Particular solutions in a notched hexagon

The vertices are A(0, 0), B(3, 1), C(7, 0), D(8, 1), E(5, 3) and F(2, 2), anticlockwise. Enclose the lowest eigenvalues of the continuum −∇² with hard walls.

Bounds are rounded outwards (lower ones down, upper ones up), and the relative error ε is rounded up.

In polar coordinates about a corner, with θ = 0 on the next side and continuous across the polygon, write [ν] = J_ν(1.67r) sin νθ. If ν is a multiple of 180°/angle, this vanishes on both adjacent sides. The sum u of the terms below solves −∇²u = 1.67²u exactly, and is fitted to be small on the walls. Every fit starts from an accurate finite-element estimate of the level.

corner | angle | terms | r, θ at (5, 1.6) | value there
A | 26.57° | −0.09[6.776] | 5.250, −0.7° | 0.002
B | 212.47° | 0.24[0.847] + 0.42[1.694] + 0.34[2.542] − 0.05[3.389] − 0.29[4.236] | 2.088, 30.7° | 0.241
C | 120.96° | 0.37[1.488] + 0.07[2.976] − 0.56[4.464] | 2.561, 96.3° | −0.141
D | 78.69° | −0.14[2.287] | 3.059, 22.4° | −0.014
E | 127.87° | 1.84[1.408] − 0.36[2.815] + 0.79[4.223] | 1.400, 71.6° | 0.966
F | 153.43° | 0.04[1.173] + 0.1[2.346] − 0.07[3.519] | 3.027, 127.4° | −0.049

side | u at its midpoint, corner by corner | proved bound on its size along the side
AB | −0.1063 − 0.0307 + 0.1096 + 0.0345 = 0.0071 | 0.012
BC | 0.0306 − 0.0192 + 0.0137 − 0.0189 = 0.0062 | 0.0074
CD | −0.0215 − 0.0487 + 0.0717 + 0.0029 = 0.0044 | 0.011
DE | −0.0015 − 0.2477 + 0.2109 + 0.0292 = −0.0091 | 0.0096
EF | −0.0225 + 0.1515 − 0.1472 + 0.0175 = −0.0007 | 0.0072
FA | −0.0080 − 0.0561 − 0.0104 + 0.0716 = −0.0029 | 0.0087

On the disc of radius 1.05 about (5, 1.6), the angular mean of u is 1.005 J₀(1.67r), whose square integrates to 1.005²π×1.05²(J₀² + J₁²), with J₀ = 0.367 and J₁ = 0.580 at the rim. So ‖u‖ ≥ 1.28. Then ε = (wall maximum)√area/‖u‖ ≤ 0.012√11.5/1.28 ≤ 0.032, and Moler–Payne puts a level between 1.67²/(1 ± ε), in [2.70, 2.89]. It is λ₁, since finite elements prove λ₂ ≥ 4.49. Longer sums, with the wavenumber refitted, give:

terms | relative error ε | lower | upper | time
24 | 0.015 | 2.745 | 2.830 | 0.5 s
32 | 0.0012 | 2.7835 | 2.7903 | 0.6 s
40 | 0.00033 | 2.7859 | 2.7879 | 0.6 s
48 | 3.3×10⁻⁵ | 2.78682 | 2.78701 | 0.7 s

With one corner left out and all 40 terms placed at the others, ε is 0.065 without B (ν = 0.847), 0.041 without E (ν = 1.408), 0.0089 without C (ν = 1.488), 0.0043 without F (ν = 1.173), 0.00057 without D (ν = 2.287) and 0.00038 without A (ν = 6.776).

Higher levels are enclosed in the same way, and numbered by finite-element bounds on their neighbours.

level | the one before ≤ | the next ≥ | ε, 48 terms | enclosure
2 | 2.79 | 6.19 | 5.4×10⁻⁵ | 4.53726 to 4.53776
3 | 4.54 | 8.01 | 0.00025 | 6.2786 to 6.2819
4 | 6.29 | 9.05 | 0.00045 | 8.1388 to 8.1462